31 + 2 unequal charges on the sphere S⁴ with the Coulomb repulsion 1/r

33 classical particles lie on the unit sphere in ℝ⁵: 31 of kind A with charge q = 1 and 2 of kind B with charge q = 2. A pair at chord distance r has the energy qq′ times 1/r. Enclose the lowest total energy E₀.

Bounds are rounded outwards (lower ones down, upper ones up). Unless stated otherwise, gaps come from the printed bounds.

With t = x·y = 1 − r²/2, two unit charges have f(t) = 1/(2 − 2t)^(1/2). The zonal polynomials of S⁴ are P₁ = t, P₂ = (5t² − 1)/4, P₃ = (7t³ − 3t)/4, P₄ = (21t⁴ − 14t² + 1)/8, … By the addition theorem, Σ_ij z_i z_j P_k(t_ij) ≥ 0 for any weights z.

First take z = q. Then any h = Σ c_k P_k ≤ f with c₁, c₂, … ≥ 0 gives E₀ ≥ [1225c₀ − 39h(1)]/2, as Σq = 35 and Σq² = 39. That is the Delsarte–Yudin problem for M = 1225/39 ≈ 31.41 equal particles. If their low multipoles vanished, a particle's partners would have Σ t^j = M⟨t^j⟩ − 1, with the uniform average ⟨t^j⟩, that is −1, 5.2821, −1, 1.6923, −1, 0.4957, … The best h of degree m touches f at the nodes t of their Gauss or Radau rule, with weights w, and proves 19.5 Σ w f. The table uses the unrounded t and w.
m | t (w) | f(t) | lower bound
1 | −0.033 (30.41) | 0.6958 | 412.5
2 | −1 (4.74), 0.146 (25.67) | 0.5000, 0.7650 | 429.1
3 | −0.497 (13.54), 0.339 (16.87) | 0.5780, 0.8699 | 438.79
4 | −1 (1.09), −0.369 (14.9), 0.387 (14.42) | 0.5000, 0.6044, 0.9035 | 440.271
5 | −0.922 (1.58), −0.346 (14.69), 0.392 (14.14) | 0.5100, 0.6095, 0.9069 | 440.361

A single h touches f at the same t for all pairs, whatever their charges. Instead give pairs of the kinds a and b their own h_ab = c_ab + Σ G_k[a, b] P_k ≤ f. If the matrices G_k are positive semidefinite, each multipole term T_k = ½ Σ_ij q_i q_j G_k[a_i, a_j] P_k(t_ij) is nonnegative, and E is a constant plus Σ_pairs qq′(f − h_ab) + Σ T_k. A certificate of degree 4, checked in interval arithmetic, is
h_AA = 0.776034 + 0.47586 P₁ + 0.31612 P₂ + 0.17389 P₃ + 0.05758 P₄
h_AB = 0.771274 + 0.45388 P₁ + 0.27947 P₂ + 0.13223 P₃ + 0.03469 P₄
h_BB = 0.765508 + 0.43292 P₁ + 0.24707 P₂ + 0.10056 P₃ + 0.0209 P₄
The G_k pass an exact positivity test, with determinants 2.3×10⁻⁶, 2.9×10⁻⁷, 1.6×10⁻⁶, 2.6×10⁻⁸. The constant is qq′c_ab for each pair, less ½q² Σ_k G_k[a, a] for each particle:
E₀ ≥ 465 × 0.776034 + 124 × 0.771274 + 4 × 0.765508 − 15.5 × 1.02345 − 4 × 0.80145 = 440.486543.

Semidefinite programs give the best certificates. The middle columns are the dual optimum's nearest shell with at least 0.05 partners, as t (partners), and are uncertified.
degree | A around A | A around B | B around B | lower bound | seconds
1 | −0.026 (30) | −0.056 (31) | −0.087 (1) | 412.6 | 0.07
2 | 0.157 (25.29) | 0.106 (26.19) | 0.053 (1) | 429.2 | 0.1
4 | 0.415 (13.56) | 0.28 (18.6) | −0.682 (0.69) | 440.488 | 0.2
5 | 0.424 (13.09) | 0.311 (15.77) | 0.175 (1) | 440.725 | 0.2
6 | 0.424 (13.09) | 0.311 (15.77) | 0.175 (1) | 440.725 | 0.2
10 | 0.425 (13.01) | 0.31 (15.78) | 0.176 (1) | 440.737 | 0.4
18 | 0.425 (13.01) | 0.31 (15.78) | 0.176 (1) | 440.737 | 0.6

The best of 800 numerical descents has its nearest pairs in these ranges (up to four in a row).
pairs | t (partners) | energy of all such pairs
A around A | 0.57 to 0.15 (13.94), 0.01 to −0.6 (15.03), −0.8 (0.13), −0.95 to −1 (0.9) | 348.4284
A around B | 0.35 to 0.26 (15), −0.34 to −0.45 (14), −0.55 (1), −0.99 (1) | 89.3281
B around B | 0.23 (1) | 3.2281
So 440.737 ≤ E₀ ≤ 440.985. Relative to the correlation energy (the 33.42 saved over random positions), the gap is 1.9% with a single h of degree 5, and with matrices 85% at degree 1, 35% at 2, 1.5% at 4, 0.78% at 5, 0.78% at 6, 0.74% at 10 and 0.74% at 18.

From unrounded values, the last gap comes from f − h on AA pairs (54%), T₈ (15%), T₅ (13%), T₃ (8%) and other terms, each no larger (10% in all). In the degree-18 certificate, the top eigenvectors of G₁, G₂, …, times the charges, weight a B 1.88, 1.68, 1.37, 0.84, −0.07 times as much as an A, against the charge ratio 2.